A donor in a square quantum well in a strong magnetic field

A unit charge sits at the origin, and the electron is kept to −1 < z < 3 by hard walls, with no image forces. In effective atomic units the nonrelativistic electron has H = ½(p + A)² − 100 − 1/r, with A = 100(−y, x, 0), so B = 200, and the lowest Landau level is at 0. In the 3D continuum, enclose E, the second level with L_z = 0.

Bounds, including those on constants and percentages, are rounded outwards (lower ones down, upper ones up), as are the least and greatest depths. Gaps and percentages come from the printed numbers.

Binding is measured from the empty well's second level, (1/8)π² ≈ 1.233701.

The Landau level n costs 200n. Let Vₙ(z) be the attraction's element between levels 0 and n. A unit charge at the origin has V₀ = 10·g, with ζ = 10·|z| and g = √π exp(ζ²) erfc ζ. That peaks at √(100π) ≤ 17.8, where (Vₙ/V₀)² = 1/4, 9/64 and 25/256 for n = 1, 2, 3, and falls as 1/|z| − 0.005/|z|³. On n ≥ 1, a computed matrix norm gives 1/r ≤ 1.61n√B, so the attraction and E use at most 1.61/√200 + 1.2338/200 ≤ 0.13 of those levels' cost. Completing the square on them puts E between the second levels of the 1D wells V₀ and
  W = V₀ + Y/0.87,  Y = Σ Vₙχₙ over all n ≥ 1.
Freezing z gives χₙ = Vₙ/(200n), and Schur's test allows the smoothed χₙ = (200n + ½p_z²)⁻¹Vₙ, taken on the whole line. The table's Y is summed from unrounded Vₙ.
z | axial attraction | V₀ | V₁ | V₂ | frozen Y | smoothed Y
0 | ∞ | 17.7 | 8.86 | 6.6 | 0.69 | 0.35
0.025 | 40.0 | 13.7 | 5.18 | 3.2 | 0.18 | 0.14
0.05 | 20.0 | 10.9 | 3.18 | 1.7 | 0.060 | 0.064
0.1 | 10.0 | 7.58 | 1.37 | 0.50 | 0.010 | 0.014
0.2 | 5.00 | 4.53 | 0.370 | 0.072 | 7.0e-4 | 0.0011
0.5 | 2.00 | 1.96 | 0.0358 | 0.0018 | 6.4e-6 | 7.4e-6
2 | 0.500 | 0.499 | 6.20e-4 | 2.3e-6 | 1.9e-9 | 1.9e-9

The nodes of u″ = −q²u, q² = 2(depth + ε), count the levels below ε. Take ε = −0.45 with the frozen W's greatest depth in each step, and ε = 0.02 with V₀'s least. Start from u(−1) = 0, and carry q and u′/u unrounded.
z | greatest | q | final u′/u | least | q | final u′/u
−1 to −0.4 | 2.44 | 1.99 | 0.783 | 0.995 | 1.42 | 1.24
−0.4 to −0.25 | 3.75 | 2.57 | −0.231 | 2.42 | 2.21 | 0.402
−0.25 to −0.14 | 6.02 | 3.34 | −1.56 | 3.73 | 2.74 | −0.430
−0.14 to −0.07 | 9.37 | 4.22 | −3.20 | 5.99 | 3.47 | −1.33
−0.07 to −0.01 | 16.4 | 5.65 | −6.49 | 9.31 | 4.32 | −2.69
−0.01 to 0.1 | 18.6 | 6.02 | −70.2 | 7.57 | 3.90 | −6.54
0.1 to 0.4 | 7.61 | 3.78 | 2.02 (after a node) | 2.42 | 2.21 | 6.31 (after a node)
0.4 to 0.5 | 2.44 | 1.99 | 1.34 | 1.95 | 1.98 | 3.60
0.5 to 0.7 | 1.97 | 1.74 | 0.551 | 1.41 | 1.69 | 1.72
0.7 to 0.9 | 1.42 | 1.39 | 0.137 | 1.1 | 1.50 | 0.929
0.9 to 1.1 | 1.11 | 1.15 | −0.128 | 0.904 | 1.36 | 0.462
1.1 to 1.3 | 0.908 | 0.957 | −0.322 | 0.765 | 1.25 | 0.129
1.3 to 1.6 | 0.768 | 0.797 | −0.573 | 0.623 | 1.13 | −0.262
1.6 to 2 | 0.625 | 0.592 | −0.934 | 0.499 | 1.02 | −0.790
2 to 3 | 0.501 | 0.319 | −31.2 | 0.333 | 0.840 | 35.4 (after a node)
With 1 and 2 nodes, −0.45 ≤ E ≤ 0.02.

With fine steps, and χ₁ to χ_N smoothed and used in the trial f(z)(|0⟩ + Σχₙ|n⟩):
N | lower | upper | gap/binding | seconds
0 | −0.1649 | −0.1632 | 0.12% | 0.2
1 | −0.16459 | −0.16393 | 0.047% | 0.2
3 | −0.16452 | −0.16412 | 0.029% | 0.2
10 | −0.16450 | −0.16418 | 0.023% | 0.2
40 | −0.16449 | −0.16420 | 0.021% | 0.2
Relative gaps use the electron's binding energy at the best upper bound, 1.397901. The adiabatic approximation, which keeps V₀ alone, has its level between −0.16337 and −0.16328. So the fine steps account for a gap of at most 0.0065%, and that approximation misses between 0.059% and 0.087% of the binding.

The adiabatic state has ⟨V₀⟩ ≈ 1.05, ⟨z⟩ ≈ 1.3 and √⟨z²⟩ ≈ 1.46 (uncertified), and rms distance from the axis √(2/200) ≈ 0.100.

Varying B:
B | lower | upper
200 | −0.16449 | −0.16420
600 | −0.21029 | −0.21015
1400 | −0.23576 | −0.23565
3000 | −0.253714 | −0.253621
6000 | −0.267122 | −0.267032